Local energies of the spin-(1, ½) XXZ chain with single-ion anisotropy and rhombic anisotropy

Each cell n ∈ ℤ has spins aₙ and bₙ of lengths 1 and ½ (ħ = 1), and

H = Σₙ [aˣₙbˣₙ + aʸₙbʸₙ + bˣₙaˣₙ₊₁ + bʸₙaʸₙ₊₁ − 0.5 (aᶻₙbᶻₙ + bᶻₙaᶻₙ₊₁) + (aᶻₙ)² − 0.25 [(aˣₙ)² − (aʸₙ)²]].

Bound the ground-state energy per cell, e, by Barta's inequality with Jastrow functions.

Bounds are rounded outwards (lower ones down, upper ones and ⟨H⟩ up), but values after ≈ are rounded to the nearest. Gaps come from the printed bounds.

Turning every aₙ by π about z leaves no positive off-diagonal element. The ground state is then nonnegative, so for any ψ > 0, e is an average of the local energy Hψ/ψ per cell over configurations, and at least its minimum. For spins of length s and z component m, put ψ = φ Π √binomial(2s, s + m). A step from m to m ± 1 then contributes s ∓ m in place of a square root. A pattern lists the sites in the order a₁, b₁, a₂, … and repeats. In patterns, +, 0 and − are m = 1, 0 and −1.

For φ = 1 the local energy is 0.25 on +↑, −0.75 on +↓, −1 on 0↑, −0.25 on +↑+↓ and −0.875 on +↓0↓, and a search of all patterns finds nothing lower than −1.

For φ = Πₙ u^((aᶻₙ)²), lowering aᶻₙ and raising bᶻₙ multiplies φ by u^(−2aᶻₙ + 1); lowering bᶻₙ and raising aᶻₙ₊₁, by u^(2aᶻₙ₊₁ + 1); lowering aᶻₙ twice, by 1 (with the values before the move).

pattern | local energy | at u = 12/13
+↑ | 0.25 | 0.2500
+↓ | 1.25 − 2u⁻¹ | −0.9167
0↑ | −u | −0.9231
+↑+↓ | 0.75 − u⁻¹ | −0.3333
+↓0↓ | 0.625 − u⁻¹ − 0.5u | −0.9199

Each piece of the local energy depends on at most two consecutive spins, so a configuration is a path through overlapping words, and the lowest is a cycle. The table shows a few, including the lowest from a search of them all, the pattern 0↑, so e ≥ −12/13 ≈ −0.9231.

For φ = Πₙ u^((aᶻₙ)²) v^(2 (aᶻₙbᶻₙ + bᶻₙaᶻₙ₊₁)), lowering aᶻₙ and raising bᶻₙ multiplies φ by u^(−2aᶻₙ + 1) v^(−2bᶻₙ₋₁ + 2aᶻₙ + 2aᶻₙ₊₁ − 1); lowering bᶻₙ and raising aᶻₙ₊₁, by u^(2aᶻₙ₊₁ + 1) v^(−2aᶻₙ − 2aᶻₙ₊₁ + 2bᶻₙ₊₁ − 1); lowering aᶻₙ twice, by v^(−4bᶻₙ₋₁ − 4bᶻₙ).

pattern | local energy | at u = 11/15, v = 23/25
+↑ | 0.5 − 0.25v⁻⁴ | 0.1510
+↓ | 1.5 − 2u⁻¹v⁴ − 0.25v⁴ | −0.6329
0↑ | −u | −0.7333
+↑+↓ | 0.75 − u⁻¹v² | −0.4042
+↑−↓ | 0.75 − u⁻¹v⁻² | −0.8611
0↑0↓ | −uv⁻² | −0.8664
+↓0↑−↑0↓ | 0.75 − u⁻¹v² − 0.125v⁴ − 0.5u | −0.8604

With words of four spins, the search finds no cycle below the pattern 0↑0↓, so e ≥ −1375/1587 ≈ −0.8664.

A matrix-product state of bond dimension 32 gives e ≤ −0.7588. Each row below optimizes one factor for every product of z components of its type and of even degree. Distances count places in the order above. The factors printed above were simplified, so a row of the same type can do better. A gap is the distance to −0.7588 as a fraction of that bound's depth below the infinite-temperature energy of 2/3.

products | factors | e ≥ | gap | some lowest patterns | ⟨H⟩ in ψ | time
one site | 1 | −0.922 | 11% | 0↓, −↑ | −0.652 | 0.01 s
pairs, distance ≤ 1 | 3 | −0.864 | 7.4% | +↑−↓, +↓−↑, 0↑0↓ | −0.726 | 0.01 s
pairs, distance ≤ 2 | 5 | −0.829 | 4.9% | +↑−↓, +↓0↓, +↓−↑ | −0.747 | 0.02 s
pairs, distance ≤ 3 | 7 | −0.798 | 2.7% | 0↑0↓, 0↑0↑0↓0↓, +↓0↓0↑0↑−↑0↓ | −0.7520 | 0.05 s
pairs, distance ≤ 4 | 9 | −0.789 | 2.1% | 0↑0↓, +↑+↓0↓0↓, 0↑0↑0↓0↓ | −0.7544 | 0.2 s
degree ≤ 4, distance ≤ 2 | 9 | −0.826 | 4.7% | +↑−↓, +↓−↑, 0↑0↓ | −0.747 | 0.04 s
degree ≤ 4, distance ≤ 3 | 19 | −0.794 | 2.5% | 0↑0↓, +↑+↑−↓−↓, +↑+↓−↓−↑ | −0.7539 | 0.2 s

So local energies and that state give −0.789 ≤ e ≤ −0.7588. The lower bound comes from the optimized factors of the row “pairs, distance ≤ 4”, by a separate certificate that is not printed. For comparison, locally translation-invariant density matrices on six spins give e ≥ −0.76741 (0.4 s), a gap of 0.00861, which is 3.5 times narrower than the 0.0302 of local energies. Altogether, with those density matrices, −0.76741 ≤ e ≤ −0.7588.